Band bottom of a base-centred orthorhombic array of quantum dots with space group Cmcm

A particle in the infinite continuum has H = −∇²/(4π²) + V. The cell is spanned by perpendicular vectors of lengths 1, 1.25 and 1.5, with the extra translation (1/2, 1/2, 0). With centres in fractional coordinates, V = −1 in balls of radius 0.26 centred at (0, 0.1, 1/4) and (0, 0.9, 3/4); and V = 0 elsewhere. Bound its least energy E₀.

Bounds are rounded outwards (lower ones down, upper ones up), and each term in a sum's upper bound is rounded up. Percentage widths come from the printed numbers.

The balls fill f = 4×(4π/3)×0.26³/1.875 ≈ 0.157061 of the cell. So ⟨V⟩ ≈ −0.157061, its variance is σ² ≈ 0.13239, and −1 ≤ E₀ ≤ −0.1570. Wave vectors are listed in the reciprocal basis, so exp(2πi G·r) is periodic for integers G = (h, j, l) with h + j even, and |G|² = h² + 0.64j² + (4/9)l². The ground state is periodic, and every wave but the constant has kinetic energy t = |G|² ≥ 4/9. Temple's bound fails, since 4/9 − 1 doesn't exceed ⟨V⟩. Capping all those t at 4/9 lowers H to 4/9 + V minus 4/9 times the projector on the constant. So E is a lower bound if 4/9 + V − E is positive, with harmonic mean at least 4/9. At E = −0.6612 that mean is 1/(0.157061/(4/9 − 0.3388) + 0.842939/(4/9 + 0.6612)) ≈ 0.44462.

The Fourier coefficients are V(G) = V f F S, where F = 3(sin x − x cos x)/x³ at x = 2π|G| × radius, and S is the mean of exp(−2πi G·r) over the centres. Let w sum |V(G)|² over a set of equivalent G, so that by Parseval the w total σ². Among the first shells, it vanishes for (0, 0, 1) and (0, 0, 3). Off the constant, H ≥ t − 1, so by the Schur complement any E below −5/9 with Σ w/(t − 1 − E) ≤ ⟨V⟩ − E is a lower bound. Try E = −0.5556, with F and w calculated from unrounded values:

G | count | t | x | F | S | w | w/(t − 0.4444) ≤
(1, 1, 0) | 4 | 1.64 | 2.09 | 0.625 | 0.809 | 0.025265 | 0.02114
(0, 0, 2) | 2 | 16/9 | 2.18 | 0.599 | −1 | 0.01772 | 0.01329
(1, 1, 1) | 8 | 469/225 | 2.36 | 0.544 | −0.588 | 0.02014 | 0.01229
(0, 2, 0) | 2 | 2.56 | 2.61 | 0.464 | 0.309 | 0.00101 | 0.00048
(0, 2, 1) | 4 | 676/225 | 2.83 | 0.397 | −0.951 | 0.01404 | 0.00549
(1, 1, 2) | 8 | 769/225 | 3.02 | 0.340 | −0.809 | 0.01490 | 0.00502
(2, 0, 0) | 2 | 4 | 3.27 | 0.268 | 1 | 0.00354 | 0.00100

The remaining 0.03578, or 27% of σ², has t ≥ 976/225 and adds at most 0.00919. The total, 0.06790, is under ⟨V⟩ − E ≥ 0.39853, so E₀ ≥ −0.5556, which beats −0.6612.

In real space, cut out a ball of radius 0.395 around each dot, with a free (Neumann) wall, which can only lower the energy. These don't overlap, and H ≥ 0 between them. At E = −0.3384 the radial solution sin(qr)/r has q ≈ 5.111, no node, and u′/u ≈ −2.58 at r = 0.26. The outer solution, with decay rate 3.655 and no slope at the wall, has the lower value −2.59 there. Joined, they make a positive u with Hu ≥ Eu, so E₀ ≥ −0.3384, which is better than −0.5556.

Now keep all waves below t = Λ, and write [g] for a function's matrix in them. Schur's bound subtracts ([V²] − [V]²)/(Λ − 1 − E) from [V]. Capping the kinetic energy at Λ replaces [V] by [1/(Λ + V − E)]⁻¹ − Λ + E, since a positive g is at least [1/g]⁻¹. Either way, E is a lower bound if t plus that matrix has no eigenvalue below E.

waves | Λ | Ritz (upper) | Schur | capped | width/(⟨V⟩ − E₀) | time
1 | 4/9 | −0.15 | −0.78 | −0.67 | 851% | 3 ms
17 | 2.56 | −0.197 | −0.258 | −0.244 | 77% | 3 ms
43 | 5.64 | −0.2153 | −0.2261 | −0.2250 | 16% | 5 ms
157 | 11.4 | −0.2170 | −0.2208 | −0.2206 | 5.9% | 28 ms
399 | 21.9 | −0.2179 | −0.2192 | −0.2192 | 2.1% | 0.2 s
983 | 40.3 | −0.21817 | −0.21866 | −0.21865 | 0.79% | 2.0 s

So −0.21865 ≤ E₀ ≤ −0.21817. The table's percentages take ⟨V⟩ − E₀ as 0.061109. From 157 waves on, the width falls about as Λ^−1.6. The Ritz state has kinetic energy 0.077, and 29% of its weight in the balls, which fill 16%.

Second-order perturbation theory has Σw/t ≈ 0.01541 + 0.00997 + 0.00966 + 0.00039 + 0.00467 + 0.00436 + 0.00089, plus at most 0.00825. Its energy, in [−0.2107, −0.2024], is provably too high.

At other strengths:

V scaled by | ⟨V⟩ | capped, one wave | E₀ from 399 waves
−1 | 0.1571 | 0.0500 | [0.11949, 0.12017]
0.25 | −0.0393 | −0.0669 | [−0.04246, −0.04239]
1 | −0.1571 | −0.6612 | [−0.2192, −0.2179]
4 | −0.6282 | −3.6325 | [−2.012, −1.989]